Temple and Schur bounds for Cr₆ as a Möbius ladder with 3 rungs

All 6 sites are Cr³⁺ (s = 3/2). H = Σ J Sᵢ·Sⱼ over 9 bonds (model values, cm⁻¹):
J = 16 on 1–4, 2–5
J = 11 on 3–4, 3–6
J = 10 on 1–2, 1–6, 2–3, 4–5, 5–6
Bound E(S), the lowest energy of total spin S, and find the ground state's spin.

Bounds are rounded outwards (lower ones down, upper ones up), and the squared elements w and the terms of Schur's sum are rounded up. Errors and differences come from the printed numbers.

With S(…) summing spins, H is H₀ = 10 S(1,3,5)·S(2,4,6) plus V = 6 S₁·S₄ + 6 S₂·S₅ + S₃·S₄ + S₃·S₆. If S(1,5), S(1,3,5), S(2,6) and S(2,4,6) have spins a, b, c and d, H₀ has Kambe's levels ε = −5 b(b+1) − 5 d(d+1) + 5 S(S+1). Piece by piece,
  S₃·S(4,6) ≥ −(3/2)×(3 + 1) = −6
  6 S₁·S₄ ≥ −6×(3/2)×(3/2 + 1) = −22.5
  6 S₂·S₅ ≥ −6×(3/2)×(3/2 + 1) = −22.5
So V ≥ −6 − 22.5 − 22.5 = −51.

By Weyl, a sector's nth level is at least its nth ε − 51; ρ is this bound for n = 2. Its first Kambe state has ⟨H⟩ = η ≥ E, where each bond of V adds J × projection factors × the dot product of the groups it joins. V's squared elements w to other states follow from 6j symbols, and only nonzero ones are listed. Temple gives E ≥ η − Σw/(ρ − η) if η < ρ. The Schur complement gives E ≥ L if L < ρ and Σ w/(ε − 51 − L) ≤ η − L.

S = 0, 34 multiplets: (a, b, c, d) = (3, 9/2, 3, 9/2) at ε = −247.5, (2, 7/2, 2, 7/2) at −157.5, (2, 7/2, 3, 7/2) at −157.5, (3, 7/2, 2, 7/2) at −157.5, …
  η = −247.5 + 6×(1/3)×(1/3)×(−99/4) + 6×(1/3)×(1/3)×(−99/4) + 1×(1/3)×(1/3)×(−99/4) + 1×(1/3)×(1/3)×(−99/4) = −286, and ρ = −208.5.
  To (2, 7/2, 2, 7/2) at −157.5: w = 6²×45/64 < 25.32
  To (2, 7/2, 3, 7/2) at −157.5: w = (2×6 + 6)²×15/64 < 75.94
  To (3, 7/2, 2, 7/2) at −157.5: w = (6 + 2×1)²×15/64 = 15
  To (3, 7/2, 3, 7/2) at −157.5: w = (2×6 − 6 − 4×1 + 2×1)²×5/64 = 1.25
  Temple: E ≥ −286 − 117.51/77.5 ≥ −287.52.
  Schur: L = −287.49 works, as 25.32/78.99 + 75.94/78.99 + 15/78.99 + 1.25/78.99 ≤ 0.321 + 0.962 + 0.19 + 0.016 = 1.489 ≤ 1.49.

S = 1, 90 multiplets: (a, b, c, d) = (3, 9/2, 3, 9/2) at ε = −237.5, (2, 7/2, 3, 9/2) at −192.5, (3, 7/2, 3, 9/2) at −192.5, (3, 9/2, 2, 7/2) at −192.5, …
  η = −237.5 + 6×(1/3)×(1/3)×(−95/4) + 6×(1/3)×(1/3)×(−95/4) + 1×(1/3)×(1/3)×(−95/4) + 1×(1/3)×(1/3)×(−95/4) = −2470/9, between −274.445 and −274.444, and ρ = −243.5.
  To (3, 7/2, 3, 9/2) at −192.5: w = (6 + 6 − 2×1 − 2×1)²×11/324 < 2.173
  To (3, 9/2, 2, 7/2) at −192.5: w = (6 − 1)²×11/108 < 2.547
  To (3, 9/2, 3, 7/2) at −192.5: w = (2×6 − 6 + 2×1 − 1)²×11/324 < 1.664
  To (2, 7/2, 2, 7/2) at −147.5: w = 6²×385/576 < 24.07
  To (2, 7/2, 3, 7/2) at −147.5: w = (2×6 + 6)²×385/1728 < 72.19
  To (3, 7/2, 2, 7/2) at −147.5: w = (6 + 2×1)²×385/1728 < 14.26
  To (3, 7/2, 3, 7/2) at −147.5: w = (2×6 − 6 − 4×1 + 2×1)²×385/5184 < 1.189
  Temple: E ≥ −274.445 − 118.093/30.944 ≥ −278.27.
  Schur: L = −276.09 works, as 2.173/32.59 + 2.547/32.59 + 1.664/32.59 + 24.07/77.59 + 72.19/77.59 + 14.26/77.59 + 1.189/77.59 ≤ 0.067 + 0.079 + 0.052 + 0.311 + 0.931 + 0.184 + 0.016 = 1.64 ≤ 1.645.

Diagonalization certifies −287.11397 ≤ E(0) ≤ −287.11396. Errors from that upper end, relative to η − E ≈ −286 + 287.11396 = 1.11396, with Schur and Ritz keeping the lowest Kambe states exactly:
  Weyl: ≥ −298.5 (1022%)
  Temple: ≥ −287.52 (36%)
  1 state: ≥ −287.49 (34%), ≤ −286 (100%)
  5 states: ≥ −287.1181 (0.37%), ≤ −287.097 (1.5%)
  14 states: ≥ −287.11400 (<0.01%), ≤ −287.11382 (0.013%)
Second-order perturbation theory, −286 − 25.32/90 − 75.94/90 − 15/90 − 1.25/90 ≈ −287.31, is too low by 18% of η − E.

For other spins Weyl gives E(2) ≥ −268.5 from (3, 9/2, 3, 9/2), E(3) ≥ −238.5 from (3, 9/2, 3, 9/2), E(4) ≥ −198.5 from (3, 9/2, 3, 9/2), and no less for the rest. So S = 0 is lowest, by between −276.09 + 287.11396 = 11.02396 and −274.444 + 287.11397 = 12.66997 cm⁻¹.